Glauber dynamics of the Ising ferromagnet in a field on the square lattice with diagonals

Every site of the square lattice with diagonals (each site has 4 axial bonds and 4 diagonal bonds) has a spin + or −. A configuration's weight has a factor 4/3 per bond with equal spins and 5 per +. At rate 1 each site is redrawn given the rest. Bound the generator's least nonzero decay rate Δ, for all large periodic systems whose sides are multiples of 6 cells.

All bounds and ranges are rounded outwards (lower limits down, upper ones up). The percentage width comes from the printed bounds.

Dobrushin's bound. A one-site difference between two coupled copies heals at rate 1. It spreads to a neighbour no faster than its influence, the total variation by which it changes that neighbour's law. So Δ ≥ 1 − Σ influence. Throughout, outside neighbours are treated as independent, even if shared or adjacent, which only adds cases. A site's law, as one neighbour (the partner) changes, with one row for each value of its odds:
other neighbours | odds +:− without the partner | P(+) if the partner is +, − | influence (decimals rounded up)
axial bond:
axial +++, diagonal ++++ | 81920:2187 | 327680/334241, 20480/21209 | 0.0148
axial +++, diagonal +++− | 5120:243 | 20480/21209, 1280/1361 | 0.0252
axial +++, diagonal ++−− | 320:27 | 1280/1361, 80/89 | 0.0417
axial +++, diagonal +−−− | 20:3 | 80/89, 5/6 | 35/534
axial +++, diagonal −−−− | 15:4 | 5/6, 45/61 | 35/366
axial ++−, diagonal −−−− | 135:64 | 45/61, 405/661 | 0.1250
axial +−−, diagonal −−−− | 1215:1024 | 405/661, 3645/7741 | 0.1419
axial −−−, diagonal −−−− | 10935:16384 | 3645/7741, 32805/98341 | 0.1373
diagonal bond:
axial ++++, diagonal +++ | 81920:2187 | 327680/334241, 20480/21209 | 0.0148
axial ++++, diagonal ++− | 5120:243 | 20480/21209, 1280/1361 | 0.0252
axial ++++, diagonal +−− | 320:27 | 1280/1361, 80/89 | 0.0417
axial ++++, diagonal −−− | 20:3 | 80/89, 5/6 | 35/534
axial +++−, diagonal −−− | 15:4 | 5/6, 45/61 | 35/366
axial ++−−, diagonal −−− | 135:64 | 45/61, 405/661 | 0.1250
axial +−−−, diagonal −−− | 1215:1024 | 405/661, 3645/7741 | 0.1419
axial −−−−, diagonal −−− | 10935:16384 | 3645/7741, 32805/98341 | 0.1373
With the largest influences rounded up, 1 − (4·0.1419 + 4·0.1419) is about −0.14, so it fails.

Pairs. Minus the generator is a sum H of projectors hₓ = 1 − (conditional average over site x), which commute unless adjacent, so H² ≥ H + Σ{h,h′} over bonds. Also {h,h′} ≥ −c(h + h′), with c the two sites' maximal correlation given the rest. The largest distinct values:
bond | their odds without each other | joint weights | c²
axial | 1215:1024, 1215:1024 | [[1476225,933120], [933120,1048576]] | 0.02012
diagonal | 1215:1024, 1215:1024 | [[1476225,933120], [933120,1048576]] | 0.02012
So the largest c on each bond equals the largest influence, and this gains nothing on Dobrushin.

The coefficient of h may depend on the other sites, which h leaves alone. An exact check shows {h,h′} + ah + a′h′ ≥ 0 with these a, listed by the site's odds without its partner, for partner +, −:
axial bond: 81920:2187 → 0.07, −0.02; 5120:243 → 0.08, −0.03; 10935:16384 → 0.86, 0.07; 320:27 → 0.1, −0.03; 1215:1024 → 0.41, −0.05; 20:3 → 0.13, −0.03; 135:64 → 0.25, −0.05; 15:4 → 0.17, −0.04
diagonal bond: 81920:2187 → 0.07, −0.02; 5120:243 → 0.08, −0.03; 10935:16384 → 0.86, 0.07; 320:27 → 0.1, −0.03; 1215:1024 → 0.41, −0.05; 20:3 → 0.13, −0.03; 135:64 → 0.25, −0.05; 15:4 → 0.17, −0.04
Over its bonds, a site's a add up, in some of the tightest cases, to −2·0.03 + 2·0.17 − 2·0.03 + 2·0.17 = 0.56 amid axial ++−−, diagonal ++−−; −0.03 + 3·0.17 − 3·0.03 + 0.17 = 0.56 amid axial +++−, diagonal +−−−; 2·0.25 − 2·0.04 + 0.25 − 3·0.04 = 0.55 amid axial ++−−, diagonal +−−−; 4·0.17 − 4·0.03 = 0.56 amid axial ++++, diagonal −−−−; 3·0.25 − 0.04 − 4·0.04 = 0.55 amid axial +++−, diagonal −−−−; 0.25 − 3·0.04 + 2·0.25 − 2·0.04 = 0.55 amid axial +−−−, diagonal ++−−; −4·0.03 + 4·0.17 = 0.56 amid axial −−−−, diagonal ++++; −4·0.04 + 3·0.25 − 0.04 = 0.55 amid axial −−−−, diagonal +++−. The largest possible sum is 0.56, so Δ ≥ 0.44.

Clusters. A semidefinite program shares the products in H² among the bonds and the connected sets of k sites, so that each set's Σb{h,h′} + Σah is ≥ 0 for every boundary. Then Δ ≥ 1 − Σa, summed over the sets that contain a site.
k | shapes | boundary cases | Δ ≥ (each a constant) | Δ ≥ (each a depends on the neighbours) | unknowns in the latter | seconds
2 | 2 | 72 | fails (≈ −0.13) | 0.493 | 32 | 0.06
3 | 4 | 1220 | fails (≈ −0.12) | 0.580 | 224 | 3
Without the positive products of non-neighbours, k = 3 gives 0.544.

Upper bound. Δ ≤ ⟨H²⟩/⟨H⟩ for any test function. Take Σεₓuₓ, with u = 1, −1 on +, − and ε of one sign. With dₓ = hₓuₓ, the ratio is 1 + 2Σ_bonds Re(ε*ε′)⟨dd′⟩/Σ_sites |ε|²⟨d²⟩. Each average lies between its extremes over all boundary conditions of a surrounding patch:
patch | ⟨d²⟩ | ⟨dd′⟩ axial | ⟨dd′⟩ diagonal | Δ ≤
14 sites (0.1 s) | 0.087 to 0.156 | −0.00649 to −0.00149 | −0.00639 to −0.00146 | 0.925
20 sites (3 s) | 0.087 to 0.107 | −0.00285 to −0.0015 | −0.00303 to −0.00147 | 0.889
Per cell, the last is 1 + (−4·0.0015 − 4·0.00147)/(0.107). So 0.580 ≤ Δ ≤ 0.889, a width of 35% of the upper bound.